Local-energy lower bounds in the S sector of charges −2, −3, +4 with masses 4, 1, 6

Particles 1, 2 and 3 have charges −2, −3, +4 and masses 4, 1, 6, and move in continuous space. With ħ = 1,
H = p₁²/8 + p₂²/2 + p₃²/12 − 8/r₁ − 12/r₂ + 6/r₁₂,
where r₁ and r₂ are measured from particle 3 and p₃ = −p₁ − p₂.
The S sector has L = 0 and even parity. Its continuum starts at E∞ = −76.8, the 1s energy of the pair (1, 3), whose reduced mass is 2.4. Bound the bottom E₁ of its spectrum from below without knowing any higher level, with gaps relative to the binding energy B = E∞ − E₁.

Bounds and the final range are rounded outwards (lower ends down, upper ends up). Gaps come from the printed numbers.

Barta's inequality. Take φ = exp(−S), which needn't be normalizable. Writing ψ = φf gives ⟨H⟩ = ∫ |φ|² Σᵢ|∇ᵢf|²/(2mᵢ) + ⟨Hφ/φ⟩, so E₁ is at least the infimum of the local energy Hφ/φ = V + Σᵢ(ΔᵢS − |∇ᵢS|²)/(2mᵢ). The poles of the potential V cancel if S's slope in each distance is exactly that pair's reduced mass times its attraction, here 2.4 × 8, (6/7) × 12 and −0.8 × 6. That gives S₀ = 19.2r₁ + (72/7)r₂ − 4.8r₁₂ and, with θᵢ the angle at particle i,
Hφ/φ = −5352/35 + 23.04 cos θ₁ + (1728/35) cos θ₂ − (1152/35) cos θ₃.
This is least on a straight line, since a stationary triangle would need all three cosines' coefficients to share a strict sign. With particle 1, 2 or 3 in the middle it is −27912/175, −212.16 or −8328/175, so E₁ ≥ −212.16. Dropping the repulsion and p₃² gives −200, which is better. From above, 126 Hylleraas terms give E₁ ≤ −96.845, which sets the scale B ≈ 20.05.

Cubic corrections. Take S = S₀ + P/(ℓ² + r₁² + r₂²) with ℓ = 0.2, where the cubic P leaves those slopes unchanged wherever two particles meet. Hφ/φ is concave in P, so the best P solves a convex problem. Its terms were dropped one at a time, always the one least missed on a sample of triangles. The table admits them in the reverse order, and gives the best bound so far:
term added | E₁ ≥ | gap/B
r₁₂² | −212.16 | 5.8
r₁(r₂² − r₁₂²) | −173.1 | 3.8
r₂³ | −153.1 | 2.8
r₁³ | −149.2 | 2.6
r₂(r₁² − r₁₂²) | −145.7 | 2.4
r₁₂³ | −139.9 | 2.1
[r₁r₂(r₁ + r₂ − r₁₂) + r₁₂(r₁² + r₂²)/2] | −129.4 | 1.6
r₁² | −129 | 1.6
r₂² | −126.4 | 1.5
r₁₂(r₁² − r₂²) | −126.3 | 1.5
With all the terms, ℓ = 0.03 gives −138.8, ℓ = 0.07 gives −132.8 and ℓ = 0.6 gives −136.9.

Certificates. Clearing denominators turns Hφ/φ − E into a polynomial of degree 11, and its Bernstein coefficients are checked to be nonnegative on boxes of size and shape that cover all triangles, however large. With P's coefficients rounded, which can cost a little,
P = 0.42r₁₂² − 4.2r₁(r₂² − r₁₂²) proves E₁ ≥ −173.8;
P = 0.9r₁₂² − 2.2r₁³ − 3.5r₂³ − 1.8r₁(r₂² − r₁₂²) proves E₁ ≥ −149.5;
P = 0.7r₁² + 0.48r₂² + 0.71r₁₂² − 9.6r₁³ − 7.3r₂³ − 3.9r₁₂³ − 5.8r₁(r₂² − r₁₂²) − 6.3r₂(r₁² − r₁₂²) + 6[r₁r₂(r₁ + r₂ − r₁₂) + r₁₂(r₁² + r₂²)/2] proves E₁ ≥ −126.6. On a few triangles, the local energy of S₀ compares as follows with that for the last P, whose three parts use the unrounded slopes:
r₁, r₂, r₁₂ | Hφ/φ for S₀ | S's three slopes | V | terms linear in S | quadratic term | Hφ/φ
0.07, 0.14, 0.14 | −112 | 18.7, 7.23, 0.546 | −157 | 156 | −113 | −114
0.07, 0.35, 0.28 | −159 | 19.0, 2.38, 2.24 | −127.1 | 125.4 | −83.7 | −85.4
0.07, 0.35, 0.42 | −48 | 20.2, 3.60, 0.941 | −134 | 129 | −89 | −94
0.14, 0.07, 0.07 | −212 | 14.6, 9.78, −1.20 | −142.9 | 185.5 | −132.0 | −89.4
0.14, 0.21, 0.28 | −86 | 16.7, 5.65, 1.86 | −93 | 61 | −89 | −121
0.28, 0.35, 0.07 | −159 | 15.1, 5.56, −2.34 | 22.86 | 5.87 | −78.49 | −49.76
0.35, 0.14, 0.28 | −168 | 9.02, 10.2, 2.03 | −87 | 98 | −88 | −77
0.42, 0.56, 0.7 | −100 | 14.1, 4.35, 2.12 | −32 | 15 | −67 | −84

What holds the cubic bound down at ℓ = 0.2. The dual optimum (uncertified) is a distribution over the triangles where Hφ/φ is least. Each row merges nearby triangles and shows the heaviest:
weight | r₁, r₂, r₁₂
52% | 0.117, 0.155, 0.229
15% | ≈ 0, 0.137, 0.137 (flat)
13% | 0.0528, 0.0528, ≈ 0 (flat)
13% | infinitely large, as 1.00 : 1.00 : ≈ 0 (flat)
4% | infinitely large, as 1.00 : ≈ 0 : 1.00 (flat)
3% | 0.130, ≈ 0, 0.130 (flat)
< 1% | all others

Higher degrees. Take S = S₀ + P/(ℓ² + r₁² + r₂²)ⁿ, with P of degree 2n + 1 and ℓ from a coarse scan:
n | coefficients | ℓ | E₁ ≥ | gap/B | seconds
1 | 10 | 0.2 | −126.3 | 1.5 | 0.5
2 | 40 | 0.2 | −100.76 | 0.20 | 5
3 | 98 | 0.1 | −97.451 | 0.030 | 30
So −97.451 ≤ E₁ ≤ −96.845. The binding energy lies between 20.045 and 20.651.